BC¹⁰⁺ at a bond length of 1: a lower bound from the local energy, built term by term

An electron moves around two fixed nuclei on the z axis: A, of charge 6, at z = −0.5, and B, of charge 5, at z = 0.5. Its distances are a from A and b from B. E is the ground-state energy. In atomic units, without the constant Coulomb energy between A and B,
  H = −∇²/2 + V, with V = −6/a − 5/b.
A large variational calculation gives E ≈ −23.0700 (computed), and the continuum starts at 0. The task is to prove a lower bound without a basis set.

Use the prolate spheroidal coordinates λ = a + b and μ = a − b, and let p = λ² − μ², so that λ ≥ 1, −1 ≤ μ ≤ 1 and V = 2μ/p − 22λ/p. The lowest state is unique and has no nodes, so it is a function of λ and μ. With Δ = ∇²,
  |∇λ|² = 4(λ² − 1)/p, |∇μ|² = 4(1 − μ²)/p, ∇λ·∇μ = 0, Δλ = 8λ/p, Δμ = −8μ/p.

The local energy of φ = exp(−S) is
  W = Hφ/φ = V + ΔS/2 − |∇S|²/2.
For any state ψ of this form, integration by parts gives ⟨ψ|H − W|ψ⟩ = ∫|∇ψ − ψ∇φ/φ|²/2 ≥ 0, so E ≥ inf W (Barta's inequality). Here S must be finite inside the region. It may have cusps, but no kink across a surface, which would add a delta function to W. W is concave in the coefficients of S, so optimizing them is a convex problem with one constraint for each configuration, and only a few constraints are active. Adding a multiple of f to S changes W at the rate Δf/2 − ∇S·∇f. It can raise the best bound by at most its coefficient times the sum of these rates, weighted by the active constraints' Lagrange multipliers. Limits are for ε → 0⁺. Where W diverges, the constraint is that its leading coefficient is not negative, and the rates are those of that coefficient. The rates use the printed coefficients. Multipliers and optimized values are only computed. The multipliers add up to 1, apart from those where W diverges, and negligible ones are left out. “Proved” means that W ≥ the bound, with its denominators cleared, was verified rigorously for all configurations by Bernstein subdivision. Proved bounds are rounded down, and the gaps and their percentages come from the bounds and E as printed.

Start with S = αλ + βμ, for which
  W = −2α²(λ² − 1)/p − 2β²(1 − μ²)/p + 2(2α − 11)λ/p + 2(1 − 2β)μ/p.
With β = 0.5 and α = 5.5, E ≥ −61 is proved, which leaves a gap of 38 to the computed E.
At the optimum, the active constraints are:
  (1) λ = 1.5, μ = 1 (on the axis, 0.25 from B): W = −2α² + 4.8α − 3.2β − 24.8, multiplier 1
  (2) λ = 1, μ = ε − 1 (at A): εW → 2α + 2β − 12, multiplier 5.1
  (3) λ = 1 + ε, μ = 1 (at B): εW → 2α − 2β − 10, multiplier 3.5
Constraint (1) lies on μ = 1, where
  W = −2α² + 2(1 − 2β)/(λ² − 1) + 2(2α − 11)λ/(λ² − 1).

Each new term comes from a scan of simple ones, with constants sized from the variational wave function. Every candidate in turn is added, with all the coefficients roughly optimized, and one is picked by how much of the gap it closes, with a penalty for a long Δf. The other candidates shown are sampled afterwards, favouring those that gain, but leaving out any that beat it or nearly tie. Pairs of the candidates shown are tried too, though some may be skipped. A pair is kept only if it looks clearly better than those tried that include the term picked and have no tiny coefficient. The search also tries dropping a term that it added earlier, or changing any constant in it. These tries are reported only when they are adopted.

Round 1. About 25 candidates are tried for a term γf, including these:
  f = ln(5 + λ²), Δf = (8(3λ² − 1)/(5 + λ²) + 16(λ² − λ⁴)/(5 + λ²)²)/p.
  f = μ⁴/λ², Δf = 24(2μ²/λ² − μ⁴/λ⁴ − 3μ⁴/λ²)/p.
  f = 1/(3 − μ), Δf = (8(1 − μ²)/(3 − μ)³ − 8μ/(3 − μ)²)/p.
  f = μ²/λ, Δf = 8(1/λ − μ²/λ³ − 3μ²/λ)/p.
  f = ln(0.5 + λ²), Δf = (8(3λ² − 1)/(0.5 + λ²) + 16(λ² − λ⁴)/(0.5 + λ²)²)/p.
  f = μ³, Δf = 24(μ − 2μ³)/p.
One more from the sample is left out, because its weighted sum of rates is unreliable.
With all the coefficients optimized again:
  f | rates at (1), (2), (3) | weighted sum | best γ | bound
  ln(5 + λ²) | −6.9, 0.67, 0.67 | −1.1 | no gain (meaning under about 1% of what is left to gain)
  μ⁴/λ² | 6.9, −12, −12 | −96 | −0.90 | −31
  1/(3 − μ) | −0.8, 0.13, −0.5 | −1.9 | −32 | −24
  μ²/λ | 4.6, −6, −6 | −47 | −1.5 | −27
  ln(0.5 + λ²) | −20, 2.7, 2.7 | 3.2 | no gain
  μ³ | −9.6, 6, −6 | 0 | no gain
Keep 1/(3 − μ), so that S = αλ + βμ + γ/(3 − μ).
With γ = −32, β = 4.85 and α = 3.2, E ≥ −24.28 is proved, which leaves a gap of 1.2.
At the optimum, the active constraints are:
  (1) λ = 1.167, μ = 0.82 (0.17 from B): multiplier 0.82
  (2) λ = 1.18, μ = −0.954 (0.11 from A): multiplier 0.18

Round 2. About 25 candidates are tried for a term δf, including these:
  f = ln(0.5 + λ), Δf = (8λ/(0.5 + λ) − 4(λ² − 1)/(0.5 + λ)²)/p.
  f = ln(3 + λ² − μ²), Δf = (16(λ² − μ² − λ⁴ + μ⁴)/(3 + λ² − μ²)² − 8(2 − 3λ² − 3μ²)/(3 + λ² − μ²))/p.
  f = μ/λ, Δf = −8(μ/λ³ + μ/λ)/p.
  f = μ²/(0.5 + μ²), Δf = (8(1 − 3μ²)/(0.5 + μ²) + 8(7μ⁴ − 5μ²)/(0.5 + μ²)² + 32(μ⁴ − μ⁶)/(0.5 + μ²)³)/p.
  f = ln(2 + μ), Δf = (4(μ² − 1)/(2 + μ)² − 8μ/(2 + μ))/p.
With all the coefficients optimized again:
  f | rates at (1), (2) | weighted sum | best δ | bound
  ln(0.5 + λ) | −0.35, −0.95 | −0.46 | −0.36 | −24.08
  ln(3 + λ² − μ²) | 0.0024, 2.6 | 0.47 | 0.48 | −24.07
  μ/λ | 0.043, 2.6 | 0.50 | no gain
  μ²/(0.5 + μ²) | −1.6, −3.1 | −1.9 | −0.50 | −23.40
  ln(2 + μ) | −0.54, 5.2 | 0.49 | 0.33 | −24.14
Keep μ²/(0.5 + μ²), so that S = αλ + βμ + γ/(3 − μ) + δμ²/(0.5 + μ²).
With δ = −0.5, γ = −28, β = 4.478 and α = 3.1, E ≥ −23.41 is proved, which leaves a gap of 0.34.
At the optimum, the active constraints are:
  (1) λ = 1.174, μ = −0.88 (0.15 from A): multiplier 0.77
  (2) λ = 1.17, μ = −0.27 (0.45 from A): multiplier 0.18
  (3) λ = 1.17, μ = 0.85 (0.16 from B): multiplier 0.05

Round 3. About 20 candidates are tried for a term ηf, including these:
  f = μ²/λ.
  f = μ³.
  f = ln(0.5 + λ).
  f = ln(1.3 + μ), Δf = (4(μ² − 1)/(1.3 + μ)² − 8μ/(1.3 + μ))/p.
  f = ln(λ² + μ²), Δf = 8(2 + λ² + μ²)/(λ² + μ²)².
  f = ln(1 + λ² − μ²), Δf = (16(λ² − μ² − λ⁴ + μ⁴)/(1 + λ² − μ²)² − 8(2 − 3λ² − 3μ²)/(1 + λ² − μ²))/p.
With all the coefficients optimized again:
  f | rates at (1), (2), (3) | weighted sum | best η | bound
  μ²/λ | 0.20, 5.1, −0.58 | 1.0 | 0.057 | −23.36
  μ³ | −0.43, −3.6, −0.085 | −0.98 | −0.016 | −23.39
  ln(0.5 + λ) | −0.44, −0.16, −0.31 | −0.38 | −0.39 | −23.25
  ln(1.3 + μ) | −0.64, −6.8, −1.1 | −1.8 | −0.025 | −23.36
  ln(λ² + μ²) | −1.4, 3.3, −1.6 | −0.56 | −0.032 | −23.39
  ln(1 + λ² − μ²) | −1.3, −2.7, −0.52 | −1.5 | −0.040 | −23.34
Keep ln(0.5 + λ), so that S = αλ + βμ + γ/(3 − μ) + δμ²/(0.5 + μ²) + η ln(0.5 + λ).
With η = −0.39, δ = −0.49, γ = −27.6, β = 4.444 and α = 3.35, E ≥ −23.254 is proved, which leaves a gap of 0.18.
At the optimum, the active constraints are:
  (1) λ = 1.311, μ = −0.88 (0.22 from A): multiplier 0.52
  (2) λ = 1.316, μ = −0.27 (0.52 from A): multiplier 0.23
  (3) λ = 1, μ = −0.88 (between A and B, 0.060 from A): multiplier 0.17
  (4) λ = 1.321, μ = 0.85 (0.24 from B): multiplier 0.08
Constraint (3) lies on λ = 1, where
  W = 2(6α + 4η − 33)/(3(1 − μ²)) + 2(1 − 2β)μ/(1 − μ²) − 8δμ²/((1 − μ²)(0.5 + μ²)) + 8δμ⁴/((1 − μ²)(0.5 + μ²)²) − 4γμ/((1 − μ²)(3 − μ)²) + 4δ/(0.5 + μ²) − 20δμ²/(0.5 + μ²)² + 16δμ⁴/(0.5 + μ²)³ + 4γ/(3 − μ)³ − 2(β + 2δμ/(0.5 + μ²) − 2δμ³/(0.5 + μ²)² + γ/(3 − μ)²)².

Round 4. About 16 candidates are tried for a term ζf, including these:
  f = μ⁴/λ².
  f = λμ², Δf = 8(λ − 2λμ²)/p.
  f = ln(1.3 + μ).
  f = μ/λ.
  f = 1/λ, Δf = −8/(λ³p).
  f = ln(λ² + μ²).
  f = μ²/(2 + μ²), Δf = (8(1 − 3μ²)/(2 + μ²) + 8(7μ⁴ − 5μ²)/(2 + μ²)² + 32(μ⁴ − μ⁶)/(2 + μ²)³)/p.
With all the coefficients optimized again:
  f | rates at (1), (2), (3), (4) | weighted sum | best ζ | bound
  μ⁴/λ² | 5.0, 0.79, −14, 4.1 | 0.73 | 0.0039 | −23.244
  λμ² | −4.10, 5.91, 10.5, −4.50 | 0.65 | no gain
  ln(1.3 + μ) | −0.38, −5.3, −1.6, −0.75 | −1.7 | −0.025 | −23.206
  μ/λ | −2.5, −3.9, 20, 2.0 | 1.4 | no gain
  1/λ | 3.67, 2.14, −17.7, 3.54 | −0.33 | −0.021 | −23.242
  ln(λ² + μ²) | −5.2, −1.9, 16, −5.5 | −0.86 | no gain
  μ²/(2 + μ²) | −0.48, 2.0, −2.0, −0.64 | −0.18 | −0.71 | −23.183
Keep μ²/(2 + μ²), so that S = αλ + βμ + γ/(3 − μ) + δμ²/(0.5 + μ²) + η ln(0.5 + λ) + ζμ²/(2 + μ²).
With ζ = −0.7, η = −0.39, δ = −0.36, γ = −22.8, β = 3.872 and α = 3.343, E ≥ −23.185 is proved, which leaves a gap of 0.12.

In all, S = 3.343λ + 3.872μ − 22.8/(3 − μ) − 0.36μ²/(0.5 + μ²) − 0.39 ln(0.5 + λ) − 0.7μ²/(2 + μ²)
gives E ≥ −23.185. The gap is 0.30% of the first one, and 0.50% of the binding energy. Optimized, all the terms give −23.183, and leaving out one that was added earlier would give:
  without 1/(3 − μ): −24.13
  without μ²/(0.5 + μ²): −23.35
  without ln(0.5 + λ): −23.34